Exact dimer ground states of a spin-½ chain with one dimer and a lone spin per cell

Each cell n ∈ ℤ has spins aₙ, bₙ and cₙ of length ½ (ħ = 1), in that order. With Tₙ = aₙ + bₙ,

H = D + λV, D = Σₙ 0.5 Tₙ², V = Σₙ [aₙ·Tₙ₊₁ + bₙ·Tₙ₊₁ + cₙ·Tₙ].

Singlets on these dimers have energy 0. Bracket the range −λ₋ ≤ λ ≤ λ₊ in which no state is lower.

Bounds are rounded outwards (lower ones down, upper ones up), but values after ≈ are rounded to the nearest. Percentages come from the printed bounds.

If C is a spin, or a sum of spins, outside a dimer of total spin T, and has length at most ℓ, then −r T²/2 ≤ C·T ≤ ℓ T²/2, with r = 1 for ℓ = ½ and ℓ + 1 otherwise, the triplet being the worst case. H ≥ 0 as long as each dimer's term in D pays for its terms in λV.

For λ > 0, the terms of V, grouped by dimer, obey (aₙ₋₁ + bₙ₋₁ + cₙ)·Tₙ ≥ −(5/2) Tₙ²/2, so λ₊ ≥ 2/5. H is also the sum of the translates of

(1/12) T₁² + (1/3) T₂² + (1/12) T₃² + λ[0.5 a₁·T₂ + 0.5 a₂·T₃ + 0.5 b₁·T₂ + 0.5 b₂·T₃ + (1/6) c₁·T₁ + (5/6) c₂·T₂],

which on a₁…b₃ first turns negative at |λ| = 0.4882 for total spin 0, 0.4668 for 1, 0.5158 for 2 and 1.8536 for 3 (and no sooner for any other), so λ₊ ≥ 0.466.

Any state with ⟨λV⟩ < 0 wins once |λ| > ⟨D⟩/|⟨V⟩|. Trial states that gained little or nothing are left out. As a product state that repeats every two cells, couple c₁ + a₂ (spin 1) with b₁ to total spin ½, pointing down, so that, for example, ⟨b₁·c₁⟩ = −1/2, ⟨cᶻ₁⟩ = −1/3 and ⟨bᶻ₁⟩ = 1/6; likewise c₂ + a₃ with b₂, pointing up. Per cell this has ⟨D⟩ = 29/36 and ⟨V⟩ = −47/36, so λ₊ ≤ 29/47 ≈ 0.6170. The best state of a finite run, with singlets and unpolarized lone spins elsewhere, gives λ₊ ≤ 0.5858 on a₁…c₂ (total spin 0), 0.5713 on a₁…c₃ (½) and 0.5397 on a₁…c₄ (0). Matrix-product states of bond dimension χ give λ₊ ≤ 0.9998/1.9884 ≤ 0.5029 (χ = 4), 0.9999/2.0149 ≤ 0.4963 (χ = 8) and 1.0000/2.0211 ≤ 0.4948 (χ = 16). Sharing each term among its copies in a cluster, equally or optimally, gives these lower bounds on λ₊:

best cluster tried of each length | equal shares | optimized | short of 0.4948 by | time
a₁…b₂ | 0.3999 | 0.3999 | 19% | 0.02 s
a₁…c₂ | 0.3999 | 0.3999 | 19% | 0.03 s
b₁…b₃ | 0.333 | 0.426 | 14% | 0.03 s
a₁…b₃ | 0.390 | 0.466 | 5.8% | 0.06 s
a₁…c₃ | 0.454 | 0.467 | 5.6% | 0.07 s
a₁…a₄ | 0.454 | 0.467 | 5.6% | 0.2 s
a₁…b₄ | 0.428 | 0.4729 | 4.4% | 1 s
a₁…c₄ | 0.459 | 0.473 | 4.4% | 4 s

So 0.473 ≤ λ₊ ≤ 0.4948. The lower bound comes from the row a₁…c₄, and the upper from the state with χ = 16, by separate certificates that are not printed.

For λ < 0, the terms of −V, grouped by dimer, obey −(aₙ₋₁ + bₙ₋₁ + cₙ)·Tₙ ≥ −(3/2) Tₙ²/2, so λ₋ ≥ 2/3.

As a product state that repeats every cell, point a₁, b₁, c₁ up. Per cell this has ⟨D⟩ = 1 and ⟨V⟩ = 3/2, so λ₋ ≤ 2/3. So λ₋ = 2/3 exactly.